Anharmonic zero-point energy of singlet HGeCl

In dimensionless normal coordinates q ∈ ℝ³, without rotational and Coriolis terms, model singlet HGeCl by H = Σωᵢ(pᵢ² + qᵢ²)/2 + V₃ + V₄ + 0.5Σqᵢ⁶, with pᵢ = −i∂ᵢ. In cm⁻¹, ω₁ = 1862 (Ge–H stretch), ω₂ = 718 (bend) and ω₃ = 385 (Ge–Cl stretch), and

V₃ = −188q₁³ − 29q₁²q₂ + 129q₁q₂² − 28q₁q₂q₃ − 18q₂³ − 20q₂²q₃ − 17q₃³,
V₄ = 25q₁⁴ − 70q₁²q₂² − 0.53q₁²q₃² + 6.3q₂⁴ + 1.4q₂²q₃² + 1.1q₃⁴.

These are the leading terms, rounded, of a fit to B3LYP/def2-TZVPP gradients, and the sextic wall is added by hand. Bound the lowest eigenvalue E. All claims are about this model, not about experiment.

Bounds, including any figure marked "at least", are rounded outwards (lower ones down, upper ones up), and the threshold for t is rounded up. Widths and percentages come from the printed numbers.

The wall is needed. Without it, the potential along q = t(1, 1, 0) is 1290t² − 106t³ − 38.7t⁴, negative beyond t = 4.57, so a wave packet moved out there has arbitrarily low energy.

The harmonic ground state has energy 1482.5, plus ¾(25 + 6.3 + 1.1) + ¼(−70 − 0.53 + 1.4) = 7.0175 from V₄ and 2.8125 from the wall. So E ≤ 1492.33. At second order, V₃'s mean slopes lower this by 217.5²/3724 + 41.5²/1436 + 35.5²/770 = 15.54, and its three-quantum states by 6.44 (4.75 from q₁³). The result, 1470.35, is no bound.

For polynomials Wᵢ(q), ‖(∂ᵢ + Wᵢ)ψ‖² ≥ 0 says that pᵢ² ≥ ∂ᵢWᵢ − Wᵢ². So E ≥ L if the potential plus Σωᵢ(∂ᵢWᵢ − Wᵢ²)/2 − L is a sum of squares. A semidefinite program finds W and a Gram matrix of size 20, which are then made exact and checked. The slack is the distance from L to the best upper bound, 1471.22, relative to the 21.1 by which the harmonic state lies above that.

terms in Wᵢ | coefficients | L | slack | time
linear | 12 | 936.2 | 2540% | 100 ms
linear, and qᵢ², qᵢ³ | 18 | 1357.2 | 540% | 100 ms
any quadratic (without qᵢ³) | 30 | 1209.9 | 1240% | 100 ms
cubic in qᵢ and one other mode | 48 | 1461.2 | 47% | 200 ms
any cubic | 60 | 1468.5 | 13% | 200 ms

Ritz's method gives E ≤ 1477.16 with up to 2 quanta (10 states), 1471.29 with up to 4 quanta (35 states), 1471.23 with up to 6 quanta (84 states) and 1471.22 with up to 14 quanta (680 states).

The last certificate's largest terms are

W₁ ≈ 0.995q₁ − 0.099q₁² − 0.083 + 0.033q₂² − 0.019q₁q₂²
W₂ ≈ 0.993q₂ + 0.091q₁q₂ − 0.046q₁²q₂ − 0.041 − 0.024q₂²
W₃ ≈ 1.005q₃ − 0.062 − 0.043q₃² − 0.012q₂² − 0.012q₁q₂

To first order, −188q₁³ calls for 3·(−188)/5586 = −0.10 as the coefficient of q₁² in W₁; the optimum has −0.099. The dual program is a relaxation: it minimizes the energy over moments of q that obey just these inequalities. The next table gives the fall in L when one Wᵢ alone is kept linear, and uncertified moments for linear W / cubic W / the best Ritz state.

mode | loss | ⟨q⟩ | ⟨q²⟩ | ⟨q⁴⟩
1 (1862) | 270 | 0.023 / 0.117 / 0.115 | 0.811 / 0.533 / 0.528 | 17.32 / 0.77 / 0.86
2 (718) | 20 | 0.154 / 0.061 / 0.061 | 1.059 / 0.512 / 0.510 | 25.43 / 0.80 / 0.78
3 (385) | 9.7 | 0.088 / 0.091 / 0.088 | 0.605 / 0.507 / 0.503 | 2.27 / 0.77 / 0.76

Of the first row's slack, the second row (one-mode terms) removes 79%, and the fourth (those and pairs of modes) 98.1%. For this model of singlet HGeCl, 1468.5 ≤ E ≤ 1471.22, a width of 0.18% of E. The harmonic value 1482.5 is too high by at least 11, and the second-order one is not excluded. With the wall raised from 0.5, the same methods give [1472.6, 1477.3] (width 4.7) at 1.5 and [1484, 1496] (width 12) at 5.

Gaps and ratios use the printed bounds unless stated. Intermediate decimals and uncertified values are each rounded from full precision. The final lower bound is the row 'any cubic', and needs its whole certificate, not just the terms printed.